Bounds on the magnetization curve of the spin-1/2 Heisenberg antiferromagnet on the J₁–J₂–J₃ simple cubic lattice, J = (1, 1/3, 1/2)

Spins 1/2 sit on the infinite J₁–J₂–J₃ simple cubic lattice. Its 3D cell has one site (A), and A(1,0,0) is A shifted by (1,0,0) cells. Each cell's 13 bonds form three symmetry classes:
class 1, J₁ = 1: A–A(1,0,0), A–A(0,1,0), A–A(0,0,1) (first neighbours, making a connected net)
class 2, J₂ = 1/3: A–A(1,1,0), A–A(1,−1,0), A–A(1,0,1), A–A(1,0,−1), A–A(0,1,1), A–A(0,1,−1) (second neighbours, making separate nets)
class 3, J₃ = 1/2: A–A(1,1,1), A–A(1,1,−1), A–A(1,−1,1), A–A(1,−1,−1) (third neighbours, making separate nets)
H = Σ J Sᵢ·Sⱼ − h Σ Sᶻᵢ counts each bond once, with ħ = 1. Bound the ground-state energy per site e at every h ≥ 0, and the field h* at which all spins become polarized.

Decimal bounds and ranges are rounded outwards (lower ends down, upper ends up). Gaps come from the rounded bounds.

Let c₁, c₂, c₃ be the mean of ⟨S·S⟩ over each class, and m that of ⟨Sᶻ⟩. Then e = 3c₁ + 2c₂ + 2c₃ − hm. A piece with total spin T has Tᶻ ≤ T, so any rising line under its levels, plotted against T, is an operator inequality in Tᶻ. Averaged over the piece's symmetry copies, it holds for these means in any state. S₁, S₂, … are a piece's spins as listed, and a sum of spins shares its letter with its quantum number.

The bond A–A(1,0,0) has levels −3/4, 1/4 at T = 0, 1, so c₁ ≥ max[−3/4, 2m − 3/4].
The bond A–A(1,1,0) likewise gives c₂ ≥ max[−3/4, 2m − 3/4].
The bond A–A(1,1,1) likewise gives c₃ ≥ max[−3/4, 2m − 3/4].
(a) On the complete multipartite graph of 1 + 1 + 2 + 2 sites {A, A(0,1,0), A(1,0,0), A(−1,0,0), A(0,1,1), A(0,1,−1)}, K = S₃+S₄, L = S₅+S₆ and T = S₁+S₂+K+L give S₁·S₂ + S₁·K + S₁·L + S₂·K + S₂·L + K·L = (1/2)T(T+1) − (1/2)L(L+1) − (1/2)K(K+1) − 3/4. Its lowest level for each T is −11/4, −7/4, 1/4, 13/4 at T = 0, 1, 2, 3, and Tᶻ averages to 6m. So
  5c₁ + 4c₂ + 4c₃ ≥ max[−11/4, 6m − 11/4, 12m − 15/4, 18m − 23/4].

Minimizing e under these, with c₁ ≤ 1/4, c₂ ≤ 1/4, c₃ ≤ 1/4 and |m| ≤ 1/2, gives a broken line:
h | optimal c₁, c₂, c₃ | optimal m | e ≥
0 to 4 | −3/4, 1/4, 0 | 0 | −7/4
4 to 7 | −5/12, 1/4, −1/6 | 1/6 | −13/12 − (1/6)h
7 to 10 | −1/12, 1/4, −1/12 | 1/3 | 1/12 − (1/3)h
above 10 | 1/4, 1/4, 1/4 | 1/2 | 7/4 − (1/2)h
As e is concave in h, and its slope is at least −1/2, only the corners need proof, each by a positive combination of the inequalities:
  h = 0: e = (1/2)c₁ + (1/2)(5c₁ + 4c₂ + 4c₃) ≥ −3/8 − 11/8 = −7/4
  h = 4: e = (1/2)(c₁ − 2m) + (1/2)(5c₁ + 4c₂ + 4c₃ − 6m) ≥ −3/8 − 11/8 = −7/4
  h = 7: e = (1/2)(c₁ − 2m) + (1/2)(5c₁ + 4c₂ + 4c₃ − 12m) ≥ −3/8 − 15/8 = −9/4
  h = 10: e = (1/2)(c₁ − 2m) + (1/2)(5c₁ + 4c₂ + 4c₃ − 18m) ≥ −3/8 − 23/8 = −13/4

Trial states give upper bounds. In the cone state the spins have an azimuth advancing by 180°, 180° and 180° per cell along the axes, and one polar angle θ. So e ≤ −(3/4) sin²θ + (7/4) cos²θ − (1/2)h cos θ, which is least at cos θ = (1/10)h, up to 1.
State 1 has all spins up: c₁ = 1/4, c₂ = 1/4, c₃ = 1/4 and m = 1/2, so e ≤ 7/4 − (1/2)h.

The pieces are added one at a time below. Gaps are relative to 0.750, the size of the trial energy at h = 0. The last column is what the inequalities allow once e is at most the trial energy, before that is rounded.
h | e ≥ from bonds | with (a) | e ≤ | gap | m over its saturated value
0 | −5.250 | −1.750 | −0.750 (cone) | 133% | ≤ 0.43
2 | −5.250 | −1.750 | −0.850 (cone) | 120% | ≤ 0.56
4 | −5.250 | −1.750 | −1.150 (cone) | 80% | ≤ 0.70
6 | −5.250 | −2.084 | −1.650 (cone) | 58% | ≤ 0.80
8 | −5.250 | −2.584 | −2.350 (cone) | 31% | 0.30 to 0.90

Above h = 10 the lower bound equals the polarized state's energy, so h* ≤ 10. The cone is lower than that state up to h = 10. So h* = 10 exactly.